Blume–Emery–Griffiths model on the checkerboard lattice, with J₁, J₂, J₃, K₁, h and D

The infinite checkerboard lattice consists of the integer points (x, y) with x + y odd, with metric R² = x² + y². Only symmetries that also keep the grid of points with x and y both even count. Each site has a spin S = 0 or ±1, and H = Σ J SᵢSⱼ + Σ K Sᵢ²Sⱼ² + Σ D Sᵢ² − Σ h Sᵢ, counting each pair once, with couplings labelled by symmetry class.

class | R² | example | pairs per site
1 | 2 | (1,0) to (0,1) | 2
2 | 4 | (−1,0) to (1,0) | 1
3 | 8 | (−1,0) to (1,2) | 2

Bound the ground-state energy per site, E₀, for (J₁, J₂, J₃, K₁, h, D) = (6, −5, 4, −6, 1, −2), (3, 1, −1, 1, 6, 3), (20, 13, 11, −20, 26, 6), (10, 11, 7, 1, 69, 9), (6, 3, 3, 2, 25, −2), (4, 1, 2, −1, 11, 4) and (10, −2, 3, 2, 16, 10).

With spatial averages M = ⟨S⟩, Q = ⟨S²⟩, C = ⟨SᵢSⱼ⟩ and X = ⟨Sᵢ²Sⱼ²⟩, the energy per site is E = 2J₁C₁ + J₂C₂ + 2J₃C₃ + 2K₁X₁ − hM + DQ. An inequality that holds in every state of a small cluster can be averaged over all the cluster's symmetry images. That makes it a linear constraint on these moments in any configuration, periodic or not. Below, a, b, c, … are the values on a cluster's sites, in order, and brackets give the classes of their pairs. Each step adds a constraint that the last optimum violates, and minimizes E again. The steps were picked from a wider search, with the final certificate known.

For (6, −5, 4, −6, 1, −2), E = −M − 2Q + 12C₁ − 5C₂ + 8C₃ − 12X₁. Term by term, E ≥ −40 at the moments (M, Q, C₁, C₂, C₃, X₁) = (1, 1, −1, 1, −1, 1).
On the pair a (−1,0), b (1,2) [in class 3], the integer N = a+b has ⟨N⟩ = 2M and ⟨N²⟩ = 2Q + 2C₃, so N(N−1) ≥ 0 gives L₁ = −M + Q + C₃ ≥ 0. It was −1 at the last optimum; now linear programming gives E ≥ −39 at (0, 1, −1, 1, −1, 1).
On the straight row a (0,−1), b (1,0), c (2,1) [ab, bc in class 1; ac in 3], (a+b+c)(a+b+c+1) ≥ 0 gives L₂ = 3M + 3Q + 4C₁ + 2C₃ ≥ 0. It was −3; now E ≥ −174/5 at (3/5, 1, −1, 1, −2/5, 1).
On the sites of L₁, −a − b + ab ≥ −1 in all 3² states, so L₃ = 1 − 2M + C₃ ≥ 0. It was −3/5; now E ≥ −228/7 at (3/7, 1, −1, 1, −1/7, 1).
On the sites of L₂, (a+b+c)(a+b+c−1) ≥ 0 gives L₄ = −3M + 3Q + 4C₁ + 2C₃ ≥ 0. It was −18/7; now E ≥ −30 at (0, 1, −1/4, 1, −1, 1).
On the sites of L₂, (2a+b+2c)(2a+b+2c−1) ≥ 0 gives L₅ = −5M + 9Q + 8C₁ + 8C₃ ≥ 0. It was −1; now E ≥ −59/2 at (0, 1, −3/8, 1, −3/4, 1).
On the sites of L₂, a² + 2b² + c² + 2ab + 2ac + 2bc − a²b² − b²c² ≥ 0 in all 3³ states, so L₆ = 2Q + 2C₁ + C₃ − X₁ ≥ 0. It was −1/2; now E ≥ −27 at (0, 1, 0, 1, −1, 1).
The certificate is E + 27 = (1/2)L₃ + 6L₆ + 14(1 − Q) + 5(1 − C₂) + (3/2)(1 + C₃) + 6(1 − X₁), in which no term is negative. From above, a search of periodic cells suggests S = −1 at (1,0), (3,0), (0,1), (0,3); otherwise S = +1, with periods (4,0), (0,4) (8-site 2×2 cell). Per cell SᵢSⱼ sums to 0 over 16, 8 over 8 and −16 over 16 pairs, which matches the optimum, so E₀ = −27.
Relative to the ordering energy (a uniformly random configuration’s energy minus this one’s), −20/3 + 27 = 61/3, the gap went 64%, 59%, 38%, 27%, 15%, 12%, 0, and dropping one constraint reopens it to 12% (L₆). Dropping just L₃ costs nothing. For general couplings the multipliers are h/2 on L₃, J₁ on L₆, 2J₁ − D on (1 − Q), −J₂ on (1 − C₂), (4J₃ − 2J₁ − h)/2 on (1 + C₃) and −J₁ − 2K₁ on (1 − X₁). Varying h alone, the proof holds for 0 ≤ h ≤ 4.

For (3, 1, −1, 1, 6, 3), E = −6M + 3Q + 6C₁ + C₂ − 2C₃ + 2X₁. With L₁ to L₆, E ≥ −9 at (1, 1, −1/2, −1, 1, 0).
On (1,0), (0,1) [in class 1], (a+b)(a+b−1) ≥ 0 gives L₇ = −M + Q + C₁ ≥ 0. It was −1/2; now E ≥ −6 at (1, 1, 0, −1, 1, 0).
On the sites of L₇, −a² − b² + a²b² ≥ −1 in all 3² states, so L₈ = 1 − 2Q + X₁ ≥ 0. It was −1; now E ≥ −9/2 at (1, 1/2, 1/2, −1, 1, 0).
On (1,0), (a)(a−1) ≥ 0 gives L₉ = −M + Q ≥ 0. It was −1/2, but (1/2, 1/2, 0, −1, 1, 0) still reaches −9/2.
On the sites of L₁, (b−a)(b−a−1) ≥ 0 gives L₁₀ = Q − C₃ ≥ 0. It was −1/2; now E ≥ −4 at (1, 1, 0, −1, 1, 1).
On (−1,0), (1,0) [in class 2], −a − b + ab ≥ −1 in all 3² states, so L₁₁ = 1 − 2M + C₂ ≥ 0. It was −2, but (0, 1, −1, −1, 1, 1) still reaches −4.
On (−1,0), (1,0), (0,1) [ac, bc in 1; ab in 2], −a − b − 2c + 2c² + ab + 2ac + 2bc ≥ −1 in all 3³ states, so L₁₂ = 1 − 4M + 2Q + 4C₁ + C₂ ≥ 0. It was −2; now E ≥ −5/2 at (1/2, 1/2, 0, 0, 1/2, 0).
On the sites of L₁₂, −2a − 2b − 3c + c² + 2ab + 3ac + 3bc + a²c² + b²c² ≥ −2 in all 3³ states, so L₁₃ = 2 − 7M + Q + 6C₁ + 2C₂ + 2X₁ ≥ 0. It was −1; now E ≥ −26/11 at (−1/11, 7/11, −8/11, 3/11, 7/11, 3/11).
On the sites of L₇, ab + a²b² ≥ 0 in all 3² states, so L₁₄ = C₁ + X₁ ≥ 0. It was −5/11; now E ≥ −9/4 at (1/4, 3/4, −1/2, 1/2, 3/4, 1/2).
The certificate is E + 9/4 = (9/4)L₇ + (5/4)L₈ + 2L₁₀ + (1/2)L₁₂ + (1/4)L₁₃ + (1/4)L₁₄. Take S = −1 at (1,0); S = 0 at (1,2); otherwise S = +1, with periods (2,2), (2,−2) (4-site √2×√2 cell). Per cell SᵢSⱼ sums to −4 over 8, 2 over 4 and 6 over 8 pairs, which matches the optimum, so E₀ = −9/4.
Relative to the ordering energy, 26/9 + 9/4 = 185/36, the gap went 131%, 73%, 44%, 44%, 34%, 34%, 4.9%, 2.2%, 0, and dropping one constraint reopens it to 6.3% (L₇), 8.1% (L₈), 15% (L₁₀), 4.9% (L₁₂), 4.9% (L₁₃) or 2.2% (L₁₄). The simpler choice of S = −1 where x ≡ 1 mod 2; otherwise S = +1 (2-site cell) has moments (0, 1, −1, 1, 1, 1), so the certificate's nonzero term is L₁₃ = 1, and it lies (1/4)·1 = 1/4 above the lower bound.

For (20, 13, 11, −20, 26, 6), E = −26M + 6Q + 40C₁ + 13C₂ + 22C₃ − 40X₁. With L₁ to L₁₄, E ≥ −69 at (0, 1, 0, −1, −1, 1).
The certificate is E + 69 = 2L₃ + 20L₆ + 11L₁₁ + 34(1 − Q) + 2(1 + C₂) + 20(1 − X₁). Take S = −1 at (1,0), (0,1), (2,1), (1,2); otherwise S = +1, with periods (4,0), (0,4) (8-site 2×2 cell). Per cell SᵢSⱼ sums to 0 over 16, −8 over 8 and −16 over 16 pairs, which matches the optimum, so E₀ = −69.
Relative to the ordering energy, −124/9 + 69 = 497/9, dropping one constraint reopens the gap to 17% (L₆) or 9.2% (L₁₁). Dropping just L₃ costs nothing. As M = −(1/2)L₁₁ + (1/2)(1 + C₂), any configuration within ε of E₀ has −(1/22)ε ≤ M ≤ (1/4)ε.

For (10, 11, 7, 1, 69, 9), E = −69M + 9Q + 20C₁ + 11C₂ + 14C₃ + 2X₁. With L₁ to L₁₄, E ≥ −33 at (1, 1, 0, 1, 1, 1).
On the square a (0,−1), b (−1,0), c (1,0), d (0,1) [ab, ac, bd, cd in 1; ad, bc in 2], N = a+b+c+d has ⟨N⟩ = 4M and ⟨N²⟩ = 4Q + 8C₁ + 4C₂, so (N−1)(N−2) ≥ 0 gives L₁₅ = 1 − 6M + 2Q + 4C₁ + 2C₂ ≥ 0. It was −1; now E ≥ −28 at (1, 1, 1/4, 1, 1, 1).
On the sites of L₁₅, N = a+b+c+d has ⟨N⟩ = 4M and ⟨N²⟩ = 4Q + 8C₁ + 4C₂, so (N−2)(N−3) ≥ 0 gives L₁₆ = 3 − 10M + 2Q + 4C₁ + 2C₂ ≥ 0. It was −2; now E ≥ −25 at (1/2, 1/2, 1/4, 0, 0, 0).
On the sites of L₂, −a − c − b² + ac + a²b² + b²c² ≥ −1 in all 3³ states, so L₁₇ = 1 − 2M − Q + C₃ + 2X₁ ≥ 0. It was −1/2; now E ≥ −49/2 at (1/2, 1/2, 1/4, 0, 0, 1/4).
The certificate is E + 49/2 = 13L₃ + L₁₁ + (11/4)L₁₅ + (9/4)L₁₆ + L₁₇. Take S = +1 at (1,0), (0,1), (2,1), (1,2); otherwise S = 0, with periods (4,0), (0,4) (8-site 2×2 cell). Per cell SᵢSⱼ sums to 4 over 16, 0 over 8 and 0 over 16 pairs, which matches the optimum, so E₀ = −49/2.
Relative to the ordering energy, 62/9 + 49/2 = 565/18, the gap went 27%, 11%, 1.6%, 0, and dropping one constraint reopens it to 24% (L₃), 3.2% (L₁₁), 5.3% (L₁₅), 11% (L₁₆) or 1.6% (L₁₇). For general couplings the multipliers are 2J₃ − K₁ on L₃, K₁ + D − J₁ on L₉, J₂ − J₁ on L₁₁, (2J₁ + 2J₂ + 4J₃ + K₁ − h + D)/4 on L₁₅, (h − 2J₂ − 4J₃ − K₁ − D)/4 on L₁₆ and K₁ on L₁₇. Varying h alone, the proof holds for 60 ≤ h ≤ 80.

For (6, 3, 3, 2, 25, −2), E = −25M − 2Q + 12C₁ + 3C₂ + 6C₃ + 4X₁. With L₁ to L₁₇, E ≥ −51/4 at (1/2, 1, −3/8, 3/4, 0, 1).
On the sites of L₇, −a − b + a² + b² + ab − a²b² ≥ 0 in all 3² states, so L₁₈ = −2M + 2Q + C₁ − X₁ ≥ 0. It was −3/8; now E ≥ −215/18 at (4/9, 2/3, −1/9, 7/18, −1/9, 1/3).
On the sites of L₂, −2a − b − 2c − b² + ab + 2ac + bc + a²b² + b²c² ≥ −2 in all 3³ states, so L₁₉ = 2 − 5M − Q + 2C₁ + 2C₃ + 2X₁ ≥ 0. It was −2/3; now E ≥ −71/6 at (1/3, 1, −1/3, 1/6, −1/3, 1).
On the square a (0,−1), b (−1,0), c (1,0), d (0,1), add these lines, whose means follow the arrows:
  −2(a + b + c + d) → −8M
  2(a² + b² + c² + d²) → 8Q
  2(ab + ac + bd + cd) → 8C₁
  2(ad + bc) → 4C₂
  −(a²b² + a²c² + b²d² + c²d²) → −4X₁
Over 3⁴ states the least sum is 0, so L₂₀ = −2M + 2Q + 2C₁ + C₂ − X₁ ≥ 0. It was −1/6; now E ≥ −137/12 at (5/12, 11/12, −1/6, 1/6, −1/6, 5/6).
The certificate is E + 137/12 = (7/3)L₃ + (31/6)L₈ + (1/4)L₁₅ + (7/3)L₁₈ + (11/6)L₁₉ + (5/2)L₂₀. Take S = 0 at (1,4); S = −1 at (1,−2), (0,1), (2,1); otherwise S = +1, with periods (4,0), (2,6) (12-site cell). Per cell SᵢSⱼ sums to −4 over 24, 2 over 12 and −4 over 24 pairs, which matches the optimum, so E₀ = −137/12.
Relative to the ordering energy, 4/9 + 137/12 = 427/36, the gap went 11%, 4.4%, 3.5%, 0, and dropping one constraint reopens it to 4.9% (L₃), 3.1% (L₈), 0.35% (L₁₅), 4.9% (L₁₈), 4.4% (L₁₉) or 3.5% (L₂₀). The simpler choice of S = −1 where y ≡ 0 mod 3; otherwise S = +1 (6-site cell) has moments (1/3, 1, −1/3, 1/3, −1/3, 1), so the certificate's nonzero term is L₁₅ = 1/3, and it lies (1/4)·(1/3) = 1/12 above the lower bound.

For (4, 1, 2, −1, 11, 4), E = −11M + 4Q + 8C₁ + C₂ + 4C₃ − 2X₁. With L₁ to L₂₀, E ≥ −16/3 at (1/3, 1, −1/3, 1/3, −1/3, 1).
The certificate is E + 16/3 = (13/6)L₃ + (11/6)L₆ + (19/6)L₈ + (7/3)L₁₈ + L₂₀. Take S = −1 where y ≡ 0 mod 3; otherwise S = +1 (6-site cell). Per cell SᵢSⱼ sums to −4 over 12, 2 over 6 and −4 over 12 pairs, which matches the optimum, so E₀ = −16/3.
Relative to the ordering energy, 16/9 + 16/3 = 64/9, dropping one constraint reopens the gap to 2.9% (L₁₈) or 2.3% (L₂₀). Dropping just L₃, L₆ or L₈ costs nothing. For general couplings the multipliers are (2J₂ + 8J₃ + h − 4J₁ − 4K₁ − D)/6 on L₃, (4K₁ + D)/3 on L₄, (4J₁ − 2J₂ + 4J₃ − 12K₁ − h − 3D)/6 on L₆, (8J₁ − 4J₂ − 4J₃ − 8K₁ + h − 5D)/6 on L₈, (2J₁ − 4J₂ − 4J₃ − 4K₁ + h − D)/3 on L₁₈ and J₂ on L₂₀. Varying h alone, the proof holds for 4 ≤ h ≤ 22. Below 4 the structure is beaten by S = −1 at (1,0), (0,1), (2,1), (1,2); otherwise S = +1, with periods (4,0), (0,4) (8-site 2×2 cell), with moments (0, 1, 0, −1, −1, 1). Above 22 it is beaten by S = −1 where y ≡ 1 mod 4; otherwise S = +1 (4-site cell), with moments (1/2, 1, 0, 0, 0, 1).

For (10, −2, 3, 2, 16, 10), E = −16M + 10Q + 20C₁ − 2C₂ + 6C₃ + 4X₁. With L₁ to L₂₀, E ≥ −5 at (1/3, 2/3, −1/3, 1, 1/6, 1/3).
On the sites of L₂, −2a − 3b − 2c + b² + 3ab + 2ac + 3bc + a²b² + b²c² ≥ −2 in all 3³ states, so L₂₁ = 2 − 7M + Q + 6C₁ + 2C₃ + 2X₁ ≥ 0. It was −2/3; now E ≥ −32/7 at (1/7, 5/7, −4/7, 1, 2/7, 4/7).
On the sites of L₂, (a+2b+c)(a+2b+c−1) ≥ 0 gives L₂₂ = −2M + 3Q + 4C₁ + C₃ ≥ 0. It was −1/7; now E ≥ −22/5 at (1/5, 3/5, −2/5, 1, 1/5, 2/5).
On a (−1,0), b (1,0), c (−2,1), d (0,1), e (1,2) [ac, ad, bd, de in 1; ab in 2; be, cd in a further class 2′, with R² = 4; ae in 3; bc, ce in a further class 4, with R² = 10], N = 2a−b+c+d+e has ⟨N⟩ = 4M and ⟨N²⟩ = 8Q + 8C₁ − 4C₂ + 4C₃, so N(N−1) ≥ 0 gives L₂₃ = −M + 2Q + 2C₁ − C₂ + C₃ ≥ 0. It was −3/5; now E ≥ −10/3 at (1/6, 5/6, −2/3, 2/3, 1/2, 2/3).
On the sites of L₂, −a − 2b − c + 2b² + 2ab + ac + 2bc ≥ −1 in all 3³ states, so L₂₄ = 1 − 4M + 2Q + 4C₁ + C₃ ≥ 0. It was −1/6; now E ≥ −16/5 at (1/5, 3/5, −2/5, 2/5, 1/5, 2/5).
The certificate is E + 16/5 = (12/5)L₁₄ + (4/5)L₂₀ + (6/5)L₂₁ + (14/5)L₂₃ + (4/5)L₂₄. Take S = −1 where y ≡ 0 mod 5; S = +1 for 1, 4; otherwise S = 0 (10-site cell). Per cell SᵢSⱼ sums to −8 over 20, 4 over 10 and 4 over 20 pairs, which matches the optimum, so E₀ = −16/5.
Relative to the ordering energy, 76/9 + 16/5 = 524/45, the gap went 15%, 12%, 10%, 1.1%, 0, and dropping one constraint reopens it to 3.4% (L₁₄), 3.1% (L₂₁), 10% (L₂₃) or 1.1% (L₂₄). Dropping just L₂₀ costs nothing. The simpler choice of S = −1 where y ≡ 0 mod 4; S = 0 for 2; otherwise S = +1 (4-site cell) has moments (1/4, 3/4, −1/2, 3/4, 1/2, 1/2), so the certificate's nonzero term is L₂₀ = 1/4, and it lies (4/5)·(1/4) = 1/5 above the lower bound.

The searches whose results were kept took 0.4 s.